Which types of cubic operator raise the lower bound

Example 1: borane beside borane, 3.60 Å apart (singlet), in 6-31+G

Borane beside borane, stacked in parallel 3.60 Å apart (atoms 1 to 4 are the first one's). Its nuclei are fixed at these points, in Å:
B1 0 −1.8 0
H2 0 −1.8 −1.164
H3 −1.008 −1.8 0.582
H4 1.008 −1.8 0.582
B5 0 1.8 0
H6 0 1.8 −1.164
H7 −1.008 1.8 0.582
H8 1.008 1.8 0.582
We keep 12 electrons in 36 localized RHF/6-31+G orbitals, and freeze 4 core electrons. Filled in Hartree–Fock: 1 = σ(B1–H2), 2 = σ(B1–H3), 3 = σ(B1–H4), 4 = σ(B5–H6), 5 = σ(B5–H7), 6 = σ(B5–H8). Empty: 7 = py(B1), 8 = σ*(B1–H2), 9 = σ*(B1–H3), 10 = σ*(B1–H4), 11 = py(B5), 12 = σ*(B5–H6), 13 = σ*(B5–H7), 14 = σ*(B5–H8). Outer (empty, and beyond the valence shells): 15–22 = s, s′, px, py, pz, px′, py′, pz′ on B1; 23 = s on H2; 24 = s on H3; 25 = s on H4; 26–33 = s, s′, px, py, pz, px′, py′, pz′ on B5; 34 = s on H6; 35 = s on H7; 36 = s on H8.

H is the Hamiltonian in these orbitals, defined by its integrals rounded to doubles, and E₀ is its lowest singlet energy, in this finite basis and not the continuum. Energies are in millihartree, measured from the Hartree–Fock energy, rounded to −52.75204 hartree. Hartree–Fock means the solution that our iterations reach, which need not be the lowest. Bounds are proved, rounding errors included, and other numbers are only computed. The bounds are rounded outwards, and the windows between them come from the printed numbers, as do percentages. A solve can stop short of its optimum, usually by under 0.1 millihartree, so two solves of the same program can differ slightly.

A lower bound L comes from a semidefinite program that writes H − L as a sum of squares, plus terms that vanish at this electron number and spin. The P, Q and G conditions supply the squares O†O in which O is a sum of terms a_p a_q (P), of terms a†_p a†_q (Q), or of terms a†_p a_q and a constant (G). The T2′ condition supplies (C + u)†(C + u) + (C + v)(C + v)†, whose three-body parts cancel. Here C is a sum of cubic terms a†_p a_q a_r, and u and v are sums of single annihilators. We use the doublet part of T2′, in which C has spin ½ and is a sum of terms E_pq a_r, where E_pq = a†_p↑ a_q↑ + a†_p↓ a_q↓. The dual program minimizes the energy over one- and two-electron density matrices that give the vanishing terms a zero mean and no allowed square a negative one. No real state need have these relaxed density matrices. A square's mean is a quadratic form in its coefficients, so each condition says that this form's matrix has no negative eigenvalue. To write it, we normal-order the terms with respect to Hartree–Fock, and count distinct products of spin-orbital operators as orthonormal.

An upper bound comes from a trial state, for which we try two or more choices of orbitals and starting point, suggested by a rough solve with T2′, and keep the most promising. Apart from the bound, we compute the state's second-order perturbation correction, from a random sample of its terms if there are too many to sum.

A selected-CI trial state of about 1 million determinants in localized orbitals gives E₀ ≤ −145.0, and second-order perturbation theory would lower its energy by 0.26. P, Q and G give E₀ ≥ −172.1, so the window between the bounds is 27.1 wide.

The whole T2′ matrix has rows for 36³ = 46656 index triples pqr. It gives E₀ ≥ −146.0, a window of 1.0. We now build it up by type, with u and v ranging over all orbitals. We sort the orbitals into classes: f = 1–6 (filled); e = 7–14 (empty valence); o = 15–36 (outer). A pattern such as o†fo stands for the terms a†_p a_q a_r with p in o, one of q and r in f and the other in o. Each round tries adding each of several patterns, and keeps the one that gains most. We stop after 11 rounds, or sooner if we have 94% of the whole matrix's gain or fewer than three candidates.

Before trying a change, we find the lowest and the fifth-lowest eigenvalue of the enlarged T2′ matrix at the present relaxed density matrices, in thousandths. A negative eigenvalue is a violation, and any above −0.05 is shown as 0.

We consider the patterns with a class for every index. A round's candidates are those that hold under 45% of all triples and would add something, counting as one any that would add the same triples. If that makes 20 or more, we cut them down to those that would add at least 10% to our triples, or at least 2% of all triples. If there are more than twelve candidates, we make a quick estimate of the lowest eigenvalue with each, and try the seven with the lowest estimates, and four others at random.

Round 1. We try 11 of the 18 candidates.
pattern | new triples | lowest eigenvalue | fifth
f†ff | 216 | −3.7 | −1.5
f†fe | 576 | −1.9 | −1.6
f†ee | 384 | −6.7 | 0
e†ff | 288 | −3.4 | −2.9
e†fe | 768 | −2.7 | −2.0
e†fo | 2112 | 0 | 0
e†ee | 512 | −3.1 | −1.7
e†oo | 3872 | 0 | 0
o†fe | 2112 | −0.2 | −0.1
o†ee | 1408 | −0.1 | 0
o†oo | 10648 | 0 | 0
Gains (here and below, from the unrounded bounds), largest first: e†ff 2.7, f†ee 1.5, e†fe 0.91, f†fe 0.28, f†ff 0.23, e†ee 0.12, o†ee 0.01, o†oo 0.01, e†fo 0.00, e†oo 0.00, o†fe 0.00.
We add e†ff, which makes 288 triples and gives E₀ ≥ −169.4, a window of 24.4.

Round 2, with e†ff. We try 11 of the 17 candidates.
pattern | new triples | lowest eigenvalue | fifth
f†ff | 216 | −2.8 | −1.9
f†fe | 576 | −5.6 | −3.6
f†ee | 384 | −3.4 | 0
f†eo | 2112 | 0 | 0
e†fe | 768 | −2.4 | −1.6
e†fo | 2112 | −0.5 | −0.5
e†ee | 512 | −5.1 | −2.7
e†eo | 2816 | −1.8 | −1.0
o†ff | 792 | −2.2 | −1.4
o†ee | 1408 | −1.5 | −1.2
o†eo | 7744 | −1.9 | −1.4
Gains, largest first: o†ff 5.1, f†fe 2.8, o†eo 1.5, o†ee 1.2, e†ee 0.93, e†fe 0.86, f†ff 0.85, f†ee 0.60, e†eo 0.26, e†fo 0.13, f†eo 0.01.
We add o†ff, which makes 1080 triples and gives E₀ ≥ −164.3, a window of 19.3.

Round 3, with e†ff and o†ff. We try 11 of the 16 candidates.
pattern | new triples | lowest eigenvalue | fifth
f†ff | 216 | −2.1 | −2.0
f†fe | 576 | −6.0 | −3.7
f†fo | 1584 | −0.9 | −0.6
f†ee | 384 | −3.2 | 0
e†fe | 768 | −2.9 | −2.1
e†ee | 512 | −5.1 | −2.8
e†eo | 2816 | −2.1 | −1.0
e†oo | 3872 | −0.2 | −0.1
o†fo | 5808 | −0.7 | −0.7
o†ee | 1408 | −1.3 | −1.1
o†eo | 7744 | −1.5 | −1.3
Gains, largest first: f†fe 3.1, f†ff 2.0, e†fe 1.6, e†ee 1.3, o†fo 0.90, o†eo 0.90, f†ee 0.60, e†eo 0.53, f†fo 0.50, o†ee 0.44, e†oo 0.18.
We add f†fe, which makes 1656 triples and gives E₀ ≥ −161.2, a window of 16.2.

Round 4, with e†ff, o†ff and f†fe. We try 11 of the 15 candidates.
pattern | new triples | lowest eigenvalue | fifth
f†ff | 216 | −2.2 | −1.5
f†ee | 384 | −2.8 | −0.1
f†eo | 2112 | −0.1 | 0
e†fe | 768 | −2.2 | −1.1
e†fo | 2112 | −0.7 | −0.4
e†ee | 512 | −2.6 | −1.7
e†oo | 3872 | −0.3 | −0.2
o†fe | 2112 | −1.3 | −0.9
o†fo | 5808 | −1.1 | −0.7
o†ee | 1408 | −0.7 | −0.6
o†eo | 7744 | −0.9 | −0.8
Gains, largest first: f†ff 1.7, e†fe 1.7, o†fe 1.4, o†eo 1.4, o†fo 1.1, e†ee 1.0, f†ee 0.74, o†ee 0.70, e†fo 0.56, e†oo 0.40, f†eo 0.05.
We add f†ff, which makes 1872 triples and gives E₀ ≥ −159.5, a window of 14.5.

Round 5, with e†ff, o†ff, f†fe and f†ff. We try 11 of the 14 candidates.
pattern | new triples | lowest eigenvalue | fifth
f†fo | 1584 | −0.6 | −0.4
f†ee | 384 | −5.2 | −0.4
f†eo | 2112 | −0.7 | −0.3
f†oo | 2904 | −0.6 | −0.1
e†fe | 768 | −4.0 | −1.5
e†fo | 2112 | −1.0 | −0.9
e†ee | 512 | −2.1 | −1.6
e†eo | 2816 | −0.6 | −0.4
o†fe | 2112 | −1.4 | −0.8
o†fo | 5808 | −1.7 | −1.1
o†eo | 7744 | −1.0 | −0.7
Gains, largest first: e†fe 3.0, o†fe 1.9, o†fo 1.4, o†eo 1.4, f†ee 1.3, e†ee 0.95, e†fo 0.90, f†fo 0.68, e†eo 0.63, f†eo 0.20, f†oo 0.10.
We add e†fe, which makes 2640 triples and gives E₀ ≥ −156.5, a window of 11.5.

Round 6, with e†ff, o†ff, f†fe, f†ff and e†fe. We try 11 of the 13 candidates.
pattern | new triples | lowest eigenvalue | fifth
f†ee | 384 | −1.7 | −0.2
f†oo | 2904 | −1.7 | −1.0
e†fo | 2112 | −1.1 | −0.7
e†ee | 512 | −1.4 | −0.5
e†eo | 2816 | −0.6 | −0.3
e†oo | 3872 | −0.1 | −0.1
o†fe | 2112 | −1.0 | −0.6
o†fo | 5808 | −2.0 | −1.5
o†ee | 1408 | −0.5 | −0.3
o†eo | 7744 | −0.9 | −0.7
o†oo | 10648 | −0.3 | −0.3
Gains, largest first: o†fo 3.1, o†fe 1.8, f†oo 1.4, e†fo 1.3, o†eo 1.1, f†ee 0.72, o†oo 0.70, e†ee 0.60, e†eo 0.53, o†ee 0.39, e†oo 0.35.
We add o†fo, which makes 8448 triples and gives E₀ ≥ −153.4, a window of 8.4.

Round 7, with e†ff, o†ff, f†fe, f†ff, e†fe and o†fo.
pattern | new triples | lowest eigenvalue | fifth
f†fo | 1584 | −0.3 | −0.1
f†ee | 384 | −2.6 | −0.6
f†eo | 2112 | −0.4 | −0.2
f†oo | 2904 | −0.8 | −0.5
e†fo | 2112 | −0.6 | −0.6
e†ee | 512 | −1.4 | −0.6
e†eo | 2816 | −0.5 | −0.3
e†oo | 3872 | −0.1 | −0.1
o†fe | 2112 | −0.9 | −0.5
o†ee | 1408 | −0.4 | −0.3
o†eo | 7744 | −0.8 | −0.5
o†oo | 10648 | −0.3 | −0.2
Gains, largest first: o†fe 1.9, f†ee 1.7, e†fo 1.3, o†eo 0.96, f†oo 0.72, f†fo 0.65, e†ee 0.62, f†eo 0.60, o†oo 0.59, e†eo 0.51, o†ee 0.41, e†oo 0.34.
We add o†fe, which makes 10560 triples and gives E₀ ≥ −151.5, a window of 6.5.

Round 8, with e†ff, o†ff, f†fe, f†ff, e†fe, o†fo and o†fe.
pattern | new triples | lowest eigenvalue | fifth
f†fo | 1584 | −0.2 | −0.1
f†ee | 384 | −2.5 | −0.5
f†eo | 2112 | −0.4 | −0.2
f†oo | 2904 | −0.7 | −0.4
e†fo | 2112 | −0.5 | −0.4
e†ee | 512 | −0.9 | −0.1
e†eo | 2816 | −0.4 | −0.2
e†oo | 3872 | −0.1 | −0.1
o†ee | 1408 | −0.4 | −0.3
o†eo | 7744 | −0.8 | −0.4
o†oo | 10648 | −0.3 | −0.3
Gains, largest first: f†ee 1.6, e†fo 0.94, o†eo 0.83, f†oo 0.69, f†eo 0.57, e†ee 0.54, o†ee 0.53, o†oo 0.51, e†eo 0.46, f†fo 0.45, e†oo 0.31.
We add f†ee, which makes 10944 triples and gives E₀ ≥ −149.9, a window of 4.9.

Round 9, with e†ff, o†ff, f†fe, f†ff, e†fe, o†fo, o†fe and f†ee.
pattern | new triples | lowest eigenvalue | fifth
f†fo | 1584 | −0.1 | −0.1
f†eo | 2112 | −0.6 | −0.3
f†oo | 2904 | −0.6 | −0.4
e†fo | 2112 | −0.6 | −0.4
e†ee | 512 | −0.3 | −0.1
e†eo | 2816 | −0.1 | −0.1
e†oo | 3872 | −0.1 | −0.1
o†ee | 1408 | −0.3 | −0.2
o†eo | 7744 | −0.3 | −0.3
o†oo | 10648 | −0.4 | −0.3
Gains, largest first: e†fo 1.3, f†eo 1.0, f†oo 0.77, o†eo 0.64, o†oo 0.57, o†ee 0.45, f†fo 0.33, e†ee 0.28, e†oo 0.25, e†eo 0.23.
We add e†fo, which makes 13056 triples and gives E₀ ≥ −148.6, a window of 3.6.

Round 10, with e†ff, o†ff, f†fe, f†ff, e†fe, o†fo, o†fe, f†ee and e†fo.
pattern | new triples | lowest eigenvalue | fifth
f†fo | 1584 | −0.1 | 0
f†eo | 2112 | −0.4 | −0.2
f†oo | 2904 | −0.6 | −0.4
e†ee | 512 | −0.2 | −0.1
e†eo | 2816 | −0.1 | 0
e†oo | 3872 | 0 | 0
o†ee | 1408 | −0.2 | −0.1
o†eo | 7744 | −0.2 | −0.2
o†oo | 10648 | −0.2 | −0.1
Gains, largest first: f†oo 0.85, f†eo 0.77, o†eo 0.53, o†oo 0.38, o†ee 0.29, e†ee 0.27, f†fo 0.20, e†eo 0.19, e†oo 0.19.
We add f†oo, which makes 15960 triples and gives E₀ ≥ −147.8, a window of 2.8.

Round 11, with e†ff, o†ff, f†fe, f†ff, e†fe, o†fo, o†fe, f†ee, e†fo and f†oo.
pattern | new triples | lowest eigenvalue | fifth
f†fo | 1584 | −0.1 | 0
f†eo | 2112 | −0.4 | −0.3
e†ee | 512 | −0.2 | −0.1
e†eo | 2816 | 0 | 0
e†oo | 3872 | −0.1 | 0
o†ee | 1408 | −0.2 | −0.1
o†eo | 7744 | −0.1 | −0.1
o†oo | 10648 | −0.1 | −0.1
Gains, largest first: f†eo 0.79, o†eo 0.36, o†ee 0.25, o†oo 0.21, e†ee 0.19, f†fo 0.14, e†eo 0.12, e†oo 0.10.
We add f†eo, which makes 18072 triples and gives E₀ ≥ −147.0, a window of 2.0.

So 39% of the triples gain 25.1 of the possible 26.1, or 96%.

Example 2: the molecule CH₅BNP (SMILES CBN=P), in the valence orbitals of 6-31G

The definitions and methods carry over from above, with every symbol now referring to this example.

The molecule CH₅BNP (SMILES CBN=P). Its nuclei are fixed at these points, in Å:
C 0 0.428 −2.257
B 0.001 −0.671 −1.107
N −0.047 −0.303 0.191
P 0.107 0.16 1.65
H5 −0.884 0.317 −2.883
H6 0.017 1.446 −1.877
H7 0.864 0.294 −2.904
H8 0.005 −1.817 −1.365
H9 −1.285 0.266 2.017
We keep 22 electrons in 21 localized RHF/6-31G valence orbitals, freeze 16 core electrons and leave out everything beyond the span of the intrinsic atomic orbitals (built on a minimal ANO-RCC basis). Filled in Hartree–Fock: 1 = σ(C–B), 2 = σ(C–H5), 3 = σ(C–H6), 4 = σ(C–H7), 5 = σ(B–N), 6 = π(B–N), 7 = σ(B–H8), 8 = σ(N–P), 9 = π(N–P), 10 = sp(P), 11 = σ(P–H9). Empty: 12 = σ*(C–B), 13 = σ*(C–H5), 14 = σ*(C–H6), 15 = σ*(C–H7), 16 = σ*(B–N), 17 = π*(B–N), 18 = σ*(B–H8), 19 = σ*(N–P), 20 = π*(N–P), 21 = σ*(P–H9).

Energies are in millihartree, measured from the Hartree–Fock energy, rounded to −460.52227 hartree.

A selected-CI trial state of about 2 million determinants in localized orbitals gives E₀ ≤ −234.7, and second-order perturbation theory would lower its energy by 0.35. P, Q and G give E₀ ≥ −319.9, so the window between the bounds is 85.2 wide.

The whole T2′ matrix has rows for 21³ = 9261 index triples pqr. It gives E₀ ≥ −237.8, a window of 3.1. We now build it up by type, with u and v ranging over all orbitals. We sort the orbitals into classes: c = 9, 20 (most correlated, with an occupation in the trial state more than 0.06 from Hartree–Fock's); f = 1–8, 10, 11 (other filled); e = 12–19, 21 (other empty). A pattern such as e†ce stands for the terms a†_p a_q a_r with p in e, one of q and r in c and the other in e, and ∗ is any orbital. Each round tries adding each of several patterns, and keeps the one that gains most per new triple.

We consider the patterns with at most one ∗. If there are more than twelve candidates, we make a quick estimate of the lowest eigenvalue with each, and try the seven with the lowest ratio of that to (new triples)^0.6, and four others at random.

Round 1. We try 11 of the 33 candidates.
pattern | new triples | lowest eigenvalue | fifth
c†cc | 8 | 0 | 0
c†ee | 162 | 0 | 0
f†ee | 810 | −21.1 | −6.6
f†e∗ | 2970 | −28.5 | −15.9
e†cf | 360 | 0 | 0
e†ff | 900 | −16.5 | −11.2
e†f∗ | 2880 | −21.9 | −14.3
∗†cc | 84 | −2.1 | 0
∗†ff | 2100 | −24.2 | −13.8
∗†fe | 3780 | −14.6 | −11.6
∗†ee | 1701 | −22.6 | −8.9
Gains (here and below, from the unrounded bounds), largest first: e†f∗ 31.0, f†e∗ 29.3, ∗†ff 26.2, ∗†fe 24.7, e†ff 16.8, ∗†ee 14.7, f†ee 12.4, ∗†cc 0.01, c†cc 0.00, c†ee 0.00, e†cf 0.00.
We add e†ff, which makes 900 triples and gives E₀ ≥ −303.2, a window of 68.5.

Round 2, with e†ff. We try 11 of the 26 candidates.
pattern | new triples | lowest eigenvalue | fifth
c†c∗ | 160 | −14.6 | −4.1
c†ff | 200 | −10.0 | −2.6
c†f∗ | 640 | −17.5 | −7.8
c†ee | 162 | −0.4 | −0.1
c†e∗ | 594 | −9.4 | −4.6
f†ce | 360 | −2.7 | −0.4
f†f∗ | 3200 | −20.8 | −13.4
e†cf | 360 | −7.3 | −2.3
e†ee | 729 | −14.2 | −8.6
∗†cf | 840 | −14.3 | −8.2
∗†ee | 1701 | −14.8 | −9.4
Gains, largest first: f†f∗ 28.6, c†f∗ 16.3, ∗†cf 14.8, c†c∗ 11.6, ∗†ee 11.0, e†ee 6.2, c†ff 5.7, c†e∗ 4.8, e†cf 3.1, f†ce 1.2, c†ee 0.22.
We add c†c∗, which makes 1060 triples and gives E₀ ≥ −291.6, a window of 56.9.

Round 3, with e†ff and c†c∗. We try 11 of the 25 candidates.
pattern | new triples | lowest eigenvalue | fifth
c†ff | 200 | −12.0 | −3.0
c†f∗ | 560 | −14.0 | −5.4
c†ee | 162 | −3.4 | −0.2
f†cf | 400 | −8.5 | −3.5
f†ee | 810 | −7.3 | −2.5
e†cf | 360 | −9.5 | −3.4
e†c∗ | 720 | −12.1 | −6.0
e†ee | 729 | −14.8 | −8.4
e†e∗ | 2673 | −20.1 | −13.8
∗†cf | 760 | −14.4 | −5.8
∗†ce | 684 | −8.5 | −3.5
Gains, largest first: e†e∗ 18.9, c†f∗ 7.9, e†ee 6.6, ∗†cf 6.6, c†ff 6.1, e†c∗ 5.8, f†ee 4.4, e†cf 4.3, ∗†ce 2.2, f†cf 1.8, c†ee 0.51.
We add c†ff, which makes 1260 triples and gives E₀ ≥ −285.4, a window of 50.7.

Round 4, with e†ff, c†c∗ and c†ff. We try 11 of the 22 candidates.
pattern | new triples | lowest eigenvalue | fifth
f†cf | 400 | −7.4 | −3.7
f†ff | 1000 | −8.3 | −5.7
f†e∗ | 2970 | −16.4 | −12.4
e†cf | 360 | −10.7 | −4.3
e†ce | 324 | −3.1 | −2.5
e†c∗ | 720 | −12.5 | −7.1
e†f∗ | 1980 | −15.0 | −10.6
e†ee | 729 | −14.7 | −8.3
e†e∗ | 2673 | −20.4 | −13.9
∗†cf | 760 | −12.8 | −6.3
∗†ee | 1701 | −15.3 | −9.1
Gains, largest first: f†e∗ 26.6, e†e∗ 18.1, e†f∗ 16.7, ∗†ee 14.9, ∗†cf 7.1, f†ff 6.6, e†ee 6.5, e†c∗ 6.2, e†cf 5.0, f†cf 1.6, e†ce 0.60.
We add e†cf, which makes 1620 triples and gives E₀ ≥ −280.5, a window of 45.8.

Round 5, with e†ff, c†c∗, c†ff and e†cf. We try 11 of the 19 candidates.
pattern | new triples | lowest eigenvalue | fifth
f†cf | 400 | −8.5 | −4.4
f†c∗ | 800 | −9.4 | −6.1
f†fe | 1800 | −15.3 | −9.8
f†ee | 810 | −6.6 | −2.6
f†e∗ | 2970 | −16.2 | −12.5
e†ce | 324 | −3.6 | −2.5
e†c∗ | 360 | −5.4 | −3.0
e†fe | 1620 | −11.7 | −8.6
e†ee | 729 | −14.3 | −8.3
e†e∗ | 2673 | −20.3 | −14.1
∗†ee | 1701 | −14.9 | −9.1
Gains, largest first: f†e∗ 24.5, e†e∗ 17.9, f†fe 15.4, ∗†ee 13.6, e†fe 11.7, e†ee 6.1, f†ee 5.0, f†c∗ 3.9, f†cf 2.1, e†c∗ 1.2, e†ce 0.49.
We add f†fe, which makes 3420 triples and gives E₀ ≥ −265.1, a window of 30.4.

Round 6, with e†ff, c†c∗, c†ff, e†cf and f†fe. We try 11 of the 17 candidates.
pattern | new triples | lowest eigenvalue | fifth
c†fe | 360 | −5.9 | −2.4
c†e∗ | 522 | −6.3 | −2.6
f†cf | 400 | −8.0 | −1.8
f†c∗ | 800 | −8.7 | −3.8
f†f∗ | 1400 | −9.5 | −3.6
f†e∗ | 1170 | −7.2 | −4.4
e†ce | 324 | −4.6 | −1.3
e†c∗ | 360 | −4.8 | −2.4
e†e∗ | 2673 | −9.8 | −6.2
∗†ce | 684 | −5.1 | −2.0
∗†fe | 1980 | −8.5 | −4.8
Gains, largest first: e†e∗ 11.6, ∗†fe 9.7, f†e∗ 9.2, f†f∗ 6.2, f†c∗ 4.4, f†cf 2.1, c†e∗ 2.0, e†c∗ 1.9, ∗†ce 1.9, c†fe 1.7, e†ce 0.95.
We add f†e∗, which makes 4590 triples and gives E₀ ≥ −255.9, a window of 21.2.

Round 7, with e†ff, c†c∗, c†ff, e†cf, f†fe and f†e∗. We try 11 of the 17 candidates.
pattern | new triples | lowest eigenvalue | fifth
c†fe | 360 | −4.9 | −1.5
c†ee | 162 | −2.9 | −0.2
f†cc | 40 | −4.6 | −1.1
f†cf | 400 | −5.2 | −1.7
f†c∗ | 440 | −5.4 | −2.5
e†cc | 36 | −3.0 | −0.8
e†fe | 1620 | −4.6 | −2.8
e†e∗ | 2673 | −7.4 | −4.7
∗†cc | 76 | −5.0 | −1.9
∗†fe | 1980 | −6.5 | −3.2
∗†ee | 891 | −3.9 | −2.5
Gains, largest first: e†e∗ 9.5, ∗†fe 7.3, ∗†ee 6.5, e†fe 5.8, f†c∗ 4.8, ∗†cc 4.1, f†cc 3.2, f†cf 2.1, c†fe 1.6, e†cc 1.2, c†ee 0.79.
We add f†cc, which makes 4630 triples and gives E₀ ≥ −252.7, a window of 18.0.

Round 8, with e†ff, c†c∗, c†ff, e†cf, f†fe, f†e∗ and f†cc. We try 11 of the 14 candidates.
pattern | new triples | lowest eigenvalue | fifth
c†fe | 360 | −3.3 | −1.1
c†ee | 162 | −3.0 | −0.2
c†e∗ | 522 | −4.2 | −1.2
f†cf | 400 | −3.9 | −1.4
f†ff | 1000 | −3.5 | −1.9
f†f∗ | 1400 | −5.3 | −2.8
e†cc | 36 | −3.5 | −1.2
e†ce | 324 | −2.4 | −1.2
e†c∗ | 360 | −4.9 | −2.2
e†fe | 1620 | −4.6 | −2.8
e†e∗ | 2673 | −7.2 | −4.7
Gains, largest first: e†e∗ 9.5, e†fe 6.0, f†f∗ 4.1, f†ff 2.7, c†e∗ 2.0, e†c∗ 1.7, f†cf 1.5, c†fe 1.1, c†ee 0.95, e†cc 0.88, e†ce 0.82.
We add e†cc, which makes 4666 triples and gives E₀ ≥ −251.8, a window of 17.1.

Round 9, with e†ff, c†c∗, c†ff, e†cf, f†fe, f†e∗, f†cc and e†cc.
pattern | new triples | lowest eigenvalue | fifth
c†fe | 360 | −2.6 | −1.1
c†ee | 162 | −0.5 | −0.1
c†e∗ | 522 | −2.9 | −1.1
f†cf | 400 | −3.9 | −1.3
f†ff | 1000 | −3.6 | −1.9
f†f∗ | 1400 | −5.5 | −2.8
e†ce | 324 | −2.5 | −1.5
e†fe | 1620 | −4.6 | −2.8
e†ee | 729 | −3.6 | −2.2
e†e∗ | 2673 | −7.2 | −4.8
∗†fe | 1980 | −4.9 | −3.3
∗†ee | 891 | −3.8 | −2.3
Gains, largest first: e†e∗ 9.4, ∗†fe 6.8, ∗†ee 6.6, e†fe 6.0, e†ee 5.8, f†f∗ 4.1, f†ff 2.7, f†cf 1.6, c†e∗ 1.5, c†fe 0.99, e†ce 0.83, c†ee 0.60.
We add e†ee, which makes 5395 triples and gives E₀ ≥ −246.0, a window of 11.3.

Round 10, with e†ff, c†c∗, c†ff, e†cf, f†fe, f†e∗, f†cc, e†cc and e†ee.
pattern | new triples | lowest eigenvalue | fifth
c†fe | 360 | −2.6 | −1.0
c†ee | 162 | −0.6 | −0.1
c†e∗ | 522 | −2.8 | −1.1
f†cf | 400 | −2.8 | −1.0
f†ff | 1000 | −1.3 | −0.9
f†f∗ | 1400 | −3.2 | −1.7
e†ce | 324 | −2.2 | −0.8
e†fe | 1620 | −2.9 | −0.8
e†e∗ | 1944 | −3.9 | −1.4
∗†fe | 1980 | −3.3 | −1.4
Gains, largest first: ∗†fe 3.8, e†e∗ 3.6, f†f∗ 3.1, e†fe 2.9, c†e∗ 2.1, f†ff 1.7, f†cf 1.5, c†fe 1.4, e†ce 0.97, c†ee 0.78.
We add c†ee, which makes 5557 triples and gives E₀ ≥ −245.3, a window of 10.6.

Round 11, with e†ff, c†c∗, c†ff, e†cf, f†fe, f†e∗, f†cc, e†cc, e†ee and c†ee.
pattern | new triples | lowest eigenvalue | fifth
c†fe | 360 | −2.8 | −1.0
f†cf | 400 | −2.8 | −1.0
f†ff | 1000 | −1.2 | −0.8
f†f∗ | 1400 | −3.1 | −1.7
e†ce | 324 | −2.1 | −0.6
e†fe | 1620 | −2.5 | −0.8
e†e∗ | 1944 | −3.4 | −1.2
∗†fe | 1980 | −3.2 | −1.4
Gains, largest first: ∗†fe 3.7, e†e∗ 3.4, f†f∗ 3.1, e†fe 2.7, f†ff 1.7, f†cf 1.5, c†fe 1.3, e†ce 0.93.
We add f†cf, which makes 5957 triples and gives E₀ ≥ −243.8, a window of 9.1.

So 64% of the triples gain 76.1 of the possible 82.1, or 93%.